Quantum free energy of scalar vibrations on the floret pentagonal lattice at T = 1/2

The infinite floret pentagonal lattice has sites A to I in each cell (r₁,r₂). The bonds are A–B, A–D, A–I(0,−1), B–E, B–H(1,−1), C–D, C–F(−1,0), C–H(0,−1), D–H, E–F, E–H, F–G, G–H(1,0), G–I, H–I and their translates, where a bare letter means cell 0. Each site has one displacement u, with mass 2 on A, F and 1 on B, C, D, E, G, H, I and a pinning energy (1/2)u². Bonds have energy ½κ(u − u′)², with κ = 1 on every bond. With ħ and Boltzmann's constant 1, bound W, the excess of the quantum over the classical free energy per mode.

Bounds are rounded outwards (lower ones down, upper ones up), and the gaps between them come from the printed numbers.

W is the mean of g = T ln(sinh y/y), y = √x, over the eigenvalues x = ω² of D, the matrix of force constants with each row divided by the mass of its site. As a sum of T ln(1 + x/ν²) over Matsubara frequencies ν, g(x) has derivatives of alternating sign. The absolute entries of D map the site weights (1, 1, 1, 1, 1, 1, 1, 3, 1) to (7/2, 9, 9, 9, 9, 7/2, 9, 27, 9), at most 9 times as much, so x ≤ 9, and pinning gives x ≥ 1/2.

Each of the two sites A and F has three springs to mass 1, so Dᵢᵢ = 2 and (D²)ᵢᵢ = 2² + 3×1/2 = 11/2.
Each of the six sites B, C, D, E, G and I has one spring to mass 2 and two springs to mass 1, so Dᵢᵢ = 4 and (D²)ᵢᵢ = 4² + 1/2 + 2×1 = 37/2.
Site H has six springs to mass 1, so Dᵢᵢ = 7 and (D²)ᵢᵢ = 7² + 6×1 = 55.

For k = 0, 1, …, the moments mₖ = ⟨xᵏ⟩ begin 1, 35/9, 59/3, 1067/9, 2416/3, 53345/9, 137867/3, 3313856/9. The means of (9 − x)xᵏ begin 46/9, 46/3, 526/9, 785/3, 11887/9, 22168/3. Those of (x − 1/2)xᵏ begin 61/18, 319/18, 1957/18, 13429/18, 49721/9, 773857/18, and with both factors 115/9, 457/9, 2092/9, 21419/18.

A Gauss, Radau or Lobatto rule replaces the spectrum by a few weighted nodes with the same moments up to order K, fixing none, one or both ends of x's range as nodes. The others are the roots of a polynomial that is orthogonal under the weight which vanishes at those ends. The rule integrates a Hermite interpolant of g, whose remainder has one sign, so rules with a node at 1/2 give lower bounds and the others upper bounds.
K = 1: Lobatto gives (92/153) g(1/2) + (61/153) g(9) ≈ 0.025 + 0.240, so W ≥ 0.265.
   Gauss gives g(35/9), so W ≤ 0.291.
K = 2: Radau gives 0.2835 g(1/2) + 0.7165 g(319/61) ≈ 0.0116 + 0.2709, so W ≥ 0.2825.
   Radau gives (23/27) g(3) + (4/27) g(9) ≈ 0.19499 + 0.08932, so W ≤ 0.2844.
K = 3: Lobatto gives 0.1686 g(1/2) + 0.731824 g(457/115) + 0.09960 g(9) ≈ 0.006911 + 0.216515 + 0.060047, so W ≥ 0.28347.
   Gauss, from the roots of 23x² − 213x + 376, gives 0.6642922 g(2.373645) + 0.335708 g(6.88722) ≈ 0.1223355 + 0.1613249, so W ≤ 0.28367.
K = 4: Radau, from the roots of 2936x² − 32481x + 75667, gives 0.1179 g(1/2) + 0.679899 g(3.33482) + 0.2021937 g(7.728188) ≈ 0.004833 + 0.171511 + 0.107215, so W ≥ 0.283559.
   Radau, from the roots of 368x² − 2553x + 3451, gives 0.4595764 g(1.839484) + 0.4665080 g(5.098016) + (380/5141) g(9) ≈ 0.0665728 + 0.1724471 + 0.0445622, so W ≤ 0.283583.

Gaps are relative to the last row's midpoint, W ≈ 0.284.
K | W ≥ | W ≤ | gap/W
5 | 0.2835714 | 0.2835741 | 0.00095%
6 | 0.28357320 | 0.28357348 | 9.9×10⁻⁵%
These rules and 20 exact moments took 0.2 s. The Wigner–Kirkwood series begins 35/108 − 59/1080 + 1067/51030 − 151/14175 ≈ 0.2797. At K = 6, knowing only x ≤ 18 gives W ≤ 0.28357368, and having no ceiling W ≤ 0.28357408, which multiply the gap by 1.7 and 3.1. A floor of 0 in place of 1/2 gives W ≥ 0.28357315, which multiplies it by 1.2.

Doubling the mass of every C changes the moments to 1, 11/3, 325/18, 647/6, 5837/8, …, and K = 6 then gives 0.26826881 ≤ W′ ≤ 0.26826908. The reduced isotopic partition-function ratio r per C has ln r = 9(W − W′)/T, so 0.2754741 ≤ ln r ≤ 0.2754841, where Bigeleisen and Mayer's first-order formula gives 0.333.